Lower bounds from spin-reflection positivity for a pentagonal bipyramid in the attractive Hubbard model

The seven sites have one orbital each, and the 15 bonds are 1–2–3–4–5–6, 1–5, 1–6, 1–7, 2–6, 2–7, 3–6, 3–7, 4–6, 4–7 and 5–7. The Hamiltonian is H = −t Σ hᵢⱼ + U Σ nᵢ↑nᵢ↓, where hᵢⱼ = Σσ (c†ᵢσ cⱼσ + h.c.) hops along a bond. Here t = 1 and U = −4, so energies are in units of t.

E(N) is the lowest energy of this finite lattice model with N electrons. We certify E(4) and its even neighbours.

Bounds are rounded outwards (lower ones down, upper ones up), unless marked ≈. Differences and percentages come from the printed numbers, and errors marked < are rounded up.

Every multiplet of 4 electrons has a state with two of each spin. Its amplitudes form a 21×21 matrix W, indexed by the up and down occupations a and b. H acts as L(W) = TW + WT + D∘W, where T is the one-body operator for two spinless fermions, ∘ multiplies entries and D(a, b) = −4a·b. So D is minus a Gram matrix.

Replacing a Hermitian W by |W| can't raise that term and changes no other, so some lowest state has W₀ ⪰ 0 (Lieb). If W ≻ 0 and L(W) ⪰ eW, then E(4) tr(W₀W) = tr(W₀L(W)) ≥ e tr(W₀W). This matrix form of Barta's bound needs only 21×21 factorizations for 441 amplitudes. The one-electron levels are −4.317, −0.618 (twice), 0, 1.618 (twice) and 2.317. W = 1 has L(W) = 2T − 8, so the lowest two give e ≈ 2×(−4.935) − 8 = −17.870. The best determinant found gives −13.18190 and a converged Lanczos vector −14.08699. Errors below are measured from the latter, as shares of the correlation energy between the two, 0.90509.

The matrix exp(−βT) is a number-projected BCS state, and multiplying its entries by exp(−gD), a Gutzwiller factor, keeps it positive. With tr W² = 1 and δ = 10⁻⁷ added to the diagonal, the largest e and the Rayleigh quotient bracket E(4) (a dash is below −100):

β | g = 0 | g = 0.05 | g = 0.1 | g = 0.2 | g = 0.3
0.3 | [−14.73, −13.60] | [−15.00, −13.23] | [−15.3, −12.7] | [−15.9, −11.6] | [−16.4, −10.5]
0.5 | [−35, −13.86] | [−14.72, −13.92] | [−14.62, −13.73] | [−15.3, −12.8] | [−15.9, −11.6]
0.7 | [–, −13.66] | [−20.5, −13.95] | [−14.35, −13.98] | [−14.94, −13.35] | [−15.7, −12.2]
1.5 | [–, −13.17] | [−34, −13.71] | [−17.7, −13.998] | [−14.59, −13.73] | [−15.4, −12.7]
3 | [–, −13.09] | [−38, −13.65] | [−20.4, −13.96] | [−15.4, −13.78] | [−16.0, −12.8]
10 | [–, −13.09] | [−41, −13.64] | [−29, −13.94] | [−31, −13.77] | [−34, −12.8]

The best lower bound here, at β = 0.7 and g = 0.1, errs by 29%, and the best upper bound, at β = 1.5 and g = 0.1, by 9.8%. Lanczos vectors grown from W = 1 needn't be positive, so δ is tuned for their lower bounds.

steps | least eigenvalue of W | δ | E(4) ≥ | error | E(4) ≤ | error
4 | 0.02 | 0.03 | −14.58 | 54% | −13.936 | 17%
8 | 0.01 | 0.01 | −14.20 | 12% | −14.0776 | 1.0%
12 | 0.01 | 3×10⁻⁴ | −14.0914 | 0.49% | −14.08699 | <0.002%

After 20 Lanczos steps, W's eigenvalues begin 0.654, 0.654, 0.202, 0.202 and 0.158. With δ = 10⁻⁷ it proves −14.08701 ≤ E(4) ≤ −14.08699, in <0.01 s. Other sectors go the same way.

N | size of W | free electrons | E(N) ≥ | E(N) ≤ | E(N) − E(N − 2)
2 | 7 | −8.634 | −9.4982 | −9.4981 | –
4 | 21 | −9.870 | −14.0871 | −14.0869 | [−4.5890, −4.5887]
6 | 35 | −11.106 | −18.3050 | −18.3049 | [−4.2181, −4.2178]
8 | 35 | −11.106 | −21.9090 | −21.9089 | [−3.6041, −3.6039]

So at N = 4 the next pair costs 0.3706 to 0.3712 more than the last, against 0.000 for free electrons.